The total spin of the ground state of a Heisenberg magnet on an open chain of four sites

Site i has spin sᵢ and spin vector Sᵢ (ħ = 1). How large can the total spin of a ground state be, and how much does a larger spin cost?
  (a) H = S₁·S₂ + S₂·S₃ + S₃·S₄, with all spins 1
  (b) H = 3S₁·S₂ + S₂·S₃ + 3S₃·S₄, with all spins 3/2
  (c) H = S₁·S₂ + S₂·S₃ + S₃·S₄, with spin 3/2 on sites 1 and 4; 2 on sites 2 and 3
  (d) H = 2S₁·S₂ + S₂·S₃ + 2S₃·S₄, with all spins 1

Bounds are rounded outwards (lower ones down, upper ones up). Percentages come from the rounded numbers as printed.

(a) First take the state with
  S₁ + S₃ (spin 2) and S₂ + S₄ (spin 2) coupled to spin 0, with scalar product −6
In a group of sites at its largest spin p, Sᵢ acts as sᵢ/p times the group's spin, and an inner bond gives sᵢsⱼ. This gives ⟨H⟩ = −3/2 − 3/2 − 3/2 = −9/2 = −4.5.

If the spins of two groups of sites add up to p ≥ q, the scalar product of their spin vectors is at least −q(p + 1). Two groups of sites whose spins add up to p and q have, at total spin S, a scalar product of at least [S(S+1) − p(p+1) − q(q+1)]/2. When a block's field μ equals one of its allowed values of S, S(S+1)/2 − μS is least there. A multiplet of spin 2 or more has a member with Σᵢ Sᵢᶻ ≥ 2. On it, write H as the sum of the left sides in
  (1/2)[S₁·S₂ − (S₁ + S₂)ᶻ] ≥ (1/2)[(2 − 2·2)/2 − 1] = −1
  (1/2)[S₃·S₄ − (S₃ + S₄)ᶻ] ≥ −1
  (1/2)S₂·(S₁ + S₃) ≥ −(1/2)·1·3 = −3/2
  (1/2)S₃·(S₂ + S₄) ≥ −3/2
  (1/2)Σᵢ Sᵢᶻ ≥ 1
The shared terms add up: 1/2 + 1/2 = 1 for S₁·S₂, S₃·S₄, S₂·S₃; −1/2 + 1/2 = 0 for S₁ᶻ, S₂ᶻ, S₃ᶻ, S₄ᶻ. So its energy is at least −4.

Every ground state therefore has spin at most 1, and reaching spin 2 costs at least −4 + 9/2 = 1/2 = 0.5. Numerically (uncertified) the two energies are −4.646 and −2.791, so that is 27% of the true cost.

(b) First take the state with
  the singlets S₁·S₂ = S₃·S₄ = −15/4
A bond between separate factors of the state gives ⟨Sᵢᶻ⟩⟨Sⱼᶻ⟩. This gives ⟨H⟩ = 3·(−15/4) + 3·(−15/4) = −45/2 = −22.5.

A multiplet of spin 1 or more has a member with Σᵢ Sᵢᶻ ≥ 1. On it, write H as the sum of the left sides in
  (5/2)[S₁·S₂ − (S₁ + S₂)ᶻ] ≥ (5/2)[(2 − 2·(15/4))/2 − 1] = −75/8
  (5/2)[S₃·S₄ − (S₃ + S₄)ᶻ] ≥ −75/8
  (1/2)S₂·(S₁ + S₃) ≥ −(1/2)·(3/2)·4 = −3
  (1/2)S₃·(S₂ + S₄) ≥ −3
  (5/2)Σᵢ Sᵢᶻ ≥ 5/2
Here 5/2 + 1/2 = 3 for S₁·S₂, S₃·S₄; −5/2 + 5/2 = 0 for S₁ᶻ, S₂ᶻ, S₃ᶻ, S₄ᶻ; 1/2 + 1/2 = 1 for S₂·S₃. So its energy is at least −89/4 = −22.25.

Every ground state therefore has spin 0, and reaching spin 1 costs at least −89/4 + 45/2 = 1/4 = 0.25. Numerically the two energies are −23.265 and −21.246, so that is 12% of the true cost.

(c) First take the state with
  S₁ + S₃ (spin 7/2) and S₂ + S₄ (spin 7/2) coupled to spin 0, with scalar product −63/4
This gives ⟨H⟩ = −27/7 − 36/7 − 27/7 = −90/7 ≤ −12.8571.

A multiplet of spin 2 or more has a member with Σᵢ Sᵢᶻ ≥ 2. On it, write H as the sum of the left sides in
  (1/2)[S₁·S₂ − (3/2)(S₁ + S₂)ᶻ] ≥ (1/2)[(15/4 − 15/4 − 6)/2 − 9/4] = −21/8
  (1/2)[S₃·S₄ − (3/2)(S₃ + S₄)ᶻ] ≥ (1/2)[(15/4 − 6 − 15/4)/2 − 9/4] = −21/8
  (1/2)S₂·(S₁ + S₃) ≥ −(1/2)·2·(9/2) = −9/2
  (1/2)S₃·(S₂ + S₄) ≥ −9/2
  (3/4)Σᵢ Sᵢᶻ ≥ 3/2
Here 1/2 + 1/2 = 1 for S₁·S₂, S₃·S₄, S₂·S₃; −(1/2)·(3/2) + 3/4 = 0 for S₁ᶻ, S₂ᶻ, S₃ᶻ, S₄ᶻ. So its energy is at least −51/4 = −12.75.

Every ground state therefore has spin at most 1, and reaching spin 2 costs at least −51/4 + 90/7 = 3/28 ≥ 0.1071. Numerically the two energies are −13.046 and −11.037, so that is 5.3% of the true cost.

(d) First take the state with
  the singlets S₁·S₂ = S₃·S₄ = −2
This gives ⟨H⟩ = 2·(−2) + 2·(−2) = −8.

A multiplet of spin 1 or more has a member with Σᵢ Sᵢᶻ ≥ 1. On it, write H as the sum of the left sides in
  (3/2)[S₁·S₂ − (S₁ + S₂)ᶻ] ≥ (3/2)[(2 − 2·2)/2 − 1] = −3
  (3/2)[S₃·S₄ − (S₃ + S₄)ᶻ] ≥ −3
  (1/2)S₂·(S₁ + S₃) ≥ −(1/2)·1·3 = −3/2
  (1/2)S₃·(S₂ + S₄) ≥ −3/2
  (3/2)Σᵢ Sᵢᶻ ≥ 3/2
Here 3/2 + 1/2 = 2 for S₁·S₂, S₃·S₄; −3/2 + 3/2 = 0 for S₁ᶻ, S₂ᶻ, S₃ᶻ, S₄ᶻ; 1/2 + 1/2 = 1 for S₂·S₃. So its energy is at least −15/2 = −7.5.

Every ground state therefore has spin 0, and reaching spin 1 costs at least −15/2 + 8 = 1/2 = 0.5. Numerically the two energies are −8.350 and −6.977, so that is 36% of the true cost.